Contact forces on a line: energy bounds for AAAABB with masses 2 : 3

Particles on a continuous line, at zero total momentum, have H = Σpᵢ²/2mᵢ − Σgᵢⱼ δ(xᵢ − xⱼ), with ħ = 1, masses m_A = 2 and m_B = 3, and couplings g_AA = 0, g_AB = 4 and g_BB = −1. Like particles are bosons. Bound the bottom E of the spectrum of AAAABB, and test its stability.

Bounds given as decimals are rounded outwards (lower ones down, upper ones up), and decimal values of ε down. Percentages come from the printed numbers.

Pairs. If the kinetic energy is shared out as Σaᵢⱼpᵢⱼ², with pᵢⱼ conjugate to xᵢ − xⱼ, each attractive pair contributes at least −g²/4a. With μ the reduced mass, the naive a = 1/(10μ) drops the pairs' overall motion, and Hall and Post's a = (mᵢ + mⱼ)/(2μΣm) does not. Their optimized version also mixes spectators' momenta into each pᵢⱼ (particles are numbered alphabetically). Percentages are gaps to the best upper bound, relative to its size.
The attractive pairs AB get a = 1/12 and E ≥ 8 × (−48) = −384 (276%), or a = 25/168 and E ≥ 8 × (−672/25) = −5376/25 (111%). With p₁₅ = (p₁ − p₅)/2 − (12/59)(p₂ + p₃ + p₄) − (11/118)p₆, the shares can be a = 0.25179, rounded down, and E ≥ −127.1 (25%).

Orderings. Cut space into the orderings of the particles, and split each contact's g into shares y and y′ for the two orderings that meet there. In one ordering, give the particles numbers u that step up by y from left to right. Completing the squares |∂ᵢΨ + 2mᵢuᵢΨ|², with Σmu shifted to 0, absorbs those shares and leaves the energy ε = −2[Σmu² − (Σmu)²/Σm], so E ≥ min ε. One choice is y = g/2. Another is Barta's, 2mᵢuᵢ = −∂ᵢ ln ψ for ψ = exp(−Σκᵢⱼ|xᵢ − xⱼ|) with κ = μg, and then ε is ψ's local energy. Mirror images are counted together.
Here κ = 0 (AA), 24/5 (AB) and −3/2 (BB).
ordering | ε for y = g/2 | 2mu from ψ | its ε
AAAABB | −87/4 | −48/5, −48/5, −48/5, −48/5, 207/10, 177/10 | −215.8
AAABAB | −1104/7 | −48/5, −48/5, −48/5, 111/10, 0, 177/10 | −141.9
AAABBA | −171/4 | −48/5, −48/5, −48/5, 111/10, 81/10, 48/5 | −123.7
AABAAB | −976/7 | −48/5, −48/5, 3/2, 0, 0, 177/10 | −98.7
AABABA | −1616/7 | −48/5, −48/5, 3/2, 0, 81/10, 48/5 | −80.5
AABBAA | −199/4 | −48/5, −48/5, 3/2, −3/2, 48/5, 48/5 | −93.0
ABAAAB | −720/7 | −48/5, −81/10, 0, 0, 0, 177/10 | −86.2
ABAABA | −176 | −48/5, −81/10, 0, 0, 81/10, 48/5 | −1359/20
BAAAAB | −48 | −177/10, 0, 0, 0, 0, 177/10 | −104.5
Halving is limited by AABABA, where u = (0, 0, 2, 4, 6, 8) and E ≥ −2[280 − 48²/14] = −1616/7 (126%). Barta's choice is limited by AAAABB, and gives E ≥ −215.8 (112%).

Best shares. Maximizing min ε, with y + y′ ≥ g at each contact, is a convex problem, whose solution is rounded here. The last column compares its multipliers with the orderings' probabilities in the best one-term trial state, each rounded so that they add up to 1.
ordering | y | ε | probability
AAAABB | 0, 0, 0, 4.13, −0.5 | −104.0 | 0.083 / 0.052
AAABAB | 0, 0, 2.97, −0.13, 1.98 | −104.1 | 0.113 / 0.090
AAABBA | 0, 0, 3.5, −0.5, 2.02 | −103.7 | 0.160 / 0.154
AABAAB | 0, 1.97, 1.03, 0, 2.4 | −104.1 | 0.127 / 0.122
AABABA | 0, 2.33, 0.5, 1.21, 1.6 | −104.2 | 0.184 / 0.208
AABBAA | 0, 2.79, −0.5, 2.79, 0 | −104.0 | 0.095 / 0.099
ABAAAB | 1.06, 2.03, 0, 0, 2.7 | −104.2 | 0.115 / 0.128
ABAABA | 1.3, 1.67, 0, 1.67, 1.3 | −104.1 | 0.087 / 0.109
BAAAAB | 2.94, 0, 0, 0, 2.94 | −103.8 | 0.036 / 0.038
So E ≥ −104.2, and with six decimals in y, E ≥ −104.0 (2.0%, 0.1 s).

Upper bounds. The state exp(−Σ c × gap between neighbours) is continuous if each rate c depends only on the two groups that the gap separates, and an ordering then has weight Π1/c, as does its mirror image.
Barta's ψ has c = 48/5 (A|AAABB), 177/10 (B|AAAAB), 96/5 (AA|AABB), 177/10 (AB|AAAB), 192/5 (BB|AAAA), 144/5 (AAA|ABB) and 177/10 (AAB|AAB), and the weighted mean of its unrounded ε gives E ≤ −99.5. Rates (10, 17, 20, 19, 33, 27, 20) give −101.1, and a sum of six such terms gives −102.0 (4.1 s).

Result. The same method bounds the fragments, whose energies are the break-up thresholds. For the whole cluster, −104.0 ≤ E ≤ −102.0. The thresholds obey E(AAABB) ≥ −73.0, E(AABB) + E(AA) ≥ −44.4, E(AAAAB) ≥ −42.4 and E(AAAB) + E(AB) ≥ −40.7, and the rest are no lower than the last, so AAAABB is stable by at least 29.